Intermediate Hamiltonians for the soft-core Coulomb potential in two dimensions

In the continuum in two dimensions, H = −½∇² + V(r) in atomic units, with V(r) = −1/√(r² + 4). Bound the lowest level E with |m| = 1 and with |m| = 2, by splitting off a solvable Coulomb Hamiltonian H₀ and projecting the rest on N functions. Errors, in brackets, are relative to the binding energy.

Bounds are rounded outwards (lower ones down, upper ones up), and the Sturmians' κ and Z in the safe direction. Errors come from the printed numbers.

Write H = H₀ + W with W > 0. By Cauchy–Schwarz, W ≥ Σ|i⟩(B⁻¹)ᵢⱼ⟨j| for any N functions, where Bᵢⱼ = ⟨i|1/W|j⟩. Bazley takes H₀'s lowest eigenstates, so the levels are bounded below by those of an N×N matrix, but capped at the first level of H₀ that is left out. Ritz's upper bound uses ⟨i|W|j⟩ in place of B⁻¹. Integrals and eigenvalues are enclosed in interval arithmetic, and errors are measured from the middle of a validated node count's interval. The tables give that matrix's lowest eigenvalue, the cap, and the resulting bounds.

For |m| = 1, −0.137039787 < E < −0.137039785, and the next level is between −0.06028 and −0.06027. The base potential −1.05/r leaves W = 1.05/r − 1/√(4 + r²). H₀'s levels begin −0.245, −0.0882 and −0.045, and its first two reduced radial functions are r^(3/2) e^(−7r/10) and (1 − 7r/25)r^(3/2) e^(−21r/50). In the first, ⟨1/W⟩ ≈ 16.1120, whose inverse 0.0620655 replaces ⟨W⟩ ≈ 0.184188. For N = 2, with normalized functions, B ≈ [[16.11201, −14.73165], [−14.73165, 117.2612]] and B⁻¹ ≈ [[0.0701200, 0.00880926], [0.00880926, 0.00963469]].
N | matrix's lowest | cap | lower | Ritz | lower, next level
1 | −0.1829 | −0.0882 | −0.183 (34%) | −0.060 (56%) | −0.0882 (46%)
2 | −0.1757 | −0.045 | −0.176 (28%) | −0.121 (12%) | −0.0778 (29%)
3 | −0.1733 | −49/1800 | −0.174 (27%) | −0.124 (9.5%) | −0.0764 (27%)
4 | −0.1722 | −441/24200 | −0.173 (26%) | −0.125 (8.8%) | −0.0758 (26%)
6 | −0.1713 | −0.0098 | −0.172 (26%) | −0.126 (8.1%) | −0.0753 (25%)

The deeper base −3.9/r, tuned for N = 6, has the levels −3.38, −1.2168 and −1521/2450. In its lowest state, ⟨1/W⟩ ≈ 0.2210938, whose inverse 4.52297 replaces ⟨W⟩ ≈ 6.29705. For N = 2, with normalized functions, B ≈ [[0.221094, −0.0915723], [−0.0915723, 0.738596]] and B⁻¹ ≈ [[4.76779, 0.591118], [0.591118, 1.42721]].
N | matrix's lowest | cap | lower | Ritz | lower, next level
1 | 1.143 | −1.2168 | −1.22 (790%) | 2.92 (2230%) | −1.22 (1920%)
2 | −0.0352 | −1521/2450 | −0.621 (353%) | 0.029 (121%) | −0.621 (930%)
3 | −0.13193 | −169/450 | −0.376 (174%) | −0.1278 (6.7%) | −0.376 (524%)
4 | −0.137171 | −1521/6050 | −0.252 (84%) | −0.13678 (0.19%) | −0.252 (318%)
6 | −0.137215 | −0.1352 | −0.13722 (0.13%) | −0.13688 (0.12%) | −0.1352 (124%)
The cap sets the lower bound on E at N = 1, 2, 3 and 4.

Bound Coulomb states are not complete, but the Sturmians Sₙ, which are r^(3/2) e^(−κr) times Laguerre polynomials orthonormal in the weight 1/r, are. With a base −Z/r, they make H₀ + ½κ² diagonal, with entries κ(n + 1.5) − Z for n = 0, 1, …. Projecting W on Sₙ/r then proves E ≥ −½κ² if that diagonal plus B⁻¹ is positive, and no omitted entry is negative. Any Z ≥ 1 keeps W positive, and Z is taken about as large as the omitted entries allow. The Ritz column uses its own κ, at which −½κ² is its result. For N = 1, κ = 0.52442 and Z = 1.31 give the entries −0.52337 and 0.00105, and B⁻¹ ≈ 0.523388 lifts the first to 0.000018. For N = 2, κ = 0.523555 and Z = 1.83 give the entries −1.0446675, −0.5211125 and 0.0024425. Then B ≈ [[0.939460682, −0.127947472], [−0.127947472, 0.998287135]], and the sum [[0.03868330, 0.1388498], [0.1388498, 0.4983993]] has determinant 4.6×10⁻⁷.
N | κ | Z | lower | Sturmian Ritz | time
1 | 0.52442 | 1.31 | −0.13751 (0.34%) | −0.125 (8.8%) | 0.1 s
2 | 0.523555 | 1.83 | −0.137055 (0.011%) | −0.13664 (0.29%) | 0.3 s
3 | 0.523531 | 2.3 | −0.1370424 (0.0019%) | −0.137018 (0.016%) | 0.4 s
4 | 0.523528 | 2.8 | −0.13704079 (0.00073%) | −0.1370379 (0.0014%) | 0.8 s
From below, two Sturmians beat the best result with six bound states.

For |m| = 2, −0.0703340964 < E < −0.0703340963, and the next level is between −0.03735 and −0.03734. With the base −1.05/r, H₀'s levels begin −0.0882, −0.045 and −49/1800, and its first two reduced radial functions are r^(5/2) e^(−21r/50) and (1 − 3r/25)r^(5/2) e^(−3r/10). In the first, ⟨1/W⟩ ≈ 86.3741, whose inverse 0.0115775 replaces ⟨W⟩ ≈ 0.0225088. For N = 2, with normalized functions, B ≈ [[86.3741, −50.3371], [−50.3371, 271.325]] and B⁻¹ ≈ [[0.0129810, 0.00240829], [0.00240829, 0.00413241]].
N | matrix's lowest | cap | lower | Ritz | lower, next level
1 | −0.07662 | −0.045 | −0.0767 (9.1%) | −0.0656 (6.7%) | −0.0450 (20%)
2 | −0.07539 | −49/1800 | −0.0754 (7.2%) | −0.0683 (2.9%) | −0.0407 (9.0%)
3 | −0.07494 | −441/24200 | −0.0750 (6.6%) | −0.0687 (2.3%) | −0.0403 (7.9%)
4 | −0.07473 | −441/33800 | −0.0748 (6.3%) | −0.0689 (2.0%) | −0.0401 (7.4%)
6 | −0.07453 | −441/57800 | −0.0746 (6.1%) | −0.0690 (1.9%) | −0.0399 (6.8%)

The deeper base −3.1/r, tuned for N = 6, has the levels −0.7688, −961/2450 and −961/4050. In its lowest state, ⟨1/W⟩ ≈ 1.04465, whose inverse 0.957258 replaces ⟨W⟩ ≈ 1.20883. For N = 2, with normalized functions, B ≈ [[1.04465, −0.396387], [−0.396387, 2.45825]] and B⁻¹ ≈ [[1.01964, 0.164415], [0.164415, 0.433305]].
N | matrix's lowest | cap | lower | Ritz | lower, next level
1 | 0.1885 | −961/2450 | −0.393 (459%) | 0.441 (727%) | −0.393 (952%)
2 | −0.04907 | −961/4050 | −0.238 (238%) | −0.0366 (48%) | −0.238 (537%)
3 | −0.069440 | −961/6050 | −0.1589 (126%) | −0.0687 (2.3%) | −0.159 (326%)
4 | −0.07033660 | −961/8450 | −0.1138 (62%) | −0.070313 (0.030%) | −0.1138 (205%)
6 | −0.07034099 | −961/14450 | −0.0703410 (0.0098%) | −0.0703262 (0.011%) | −0.0666 (78%)
The cap sets the lower bound on E at N = 1, 2, 3 and 4.

With Sturmians, the entries are κ(n + 2.5) − Z. For N = 1, κ = 0.3755 and Z = 1.31 give the entries −0.37125 and 0.00425, and B⁻¹ ≈ 0.371261 lifts the first to 0.000011. For N = 2, κ = 0.375116 and Z = 1.68 give the entries −0.74221, −0.367094 and 0.008022. Then B ≈ [[1.3423843, −0.082684149], [−0.082684149, 1.3396707]], and the sum [[0.0055760, 0.046153], [0.046153, 0.38221]] has determinant 1.1×10⁻⁶.
N | κ | Z | lower | Sturmian Ritz | time
1 | 0.3755 | 1.31 | −0.07051 (0.25%) | −0.0692 (1.6%) | 0.1 s
2 | 0.375116 | 1.68 | −0.070357 (0.033%) | −0.07017 (0.23%) | 0.3 s
3 | 0.375073 | 2 | −0.0703399 (0.0083%) | −0.070299 (0.050%) | 0.6 s
4 | 0.3750601 | 2.4 | −0.07033504 (0.0013%) | −0.0703252 (0.013%) | 0.9 s
6 | 0.37505773 | 3.1 | −0.070334151 (0.000078%) | −0.07033350 (0.00085%) | 1.4 s
From below, three Sturmians beat the best result with six bound states.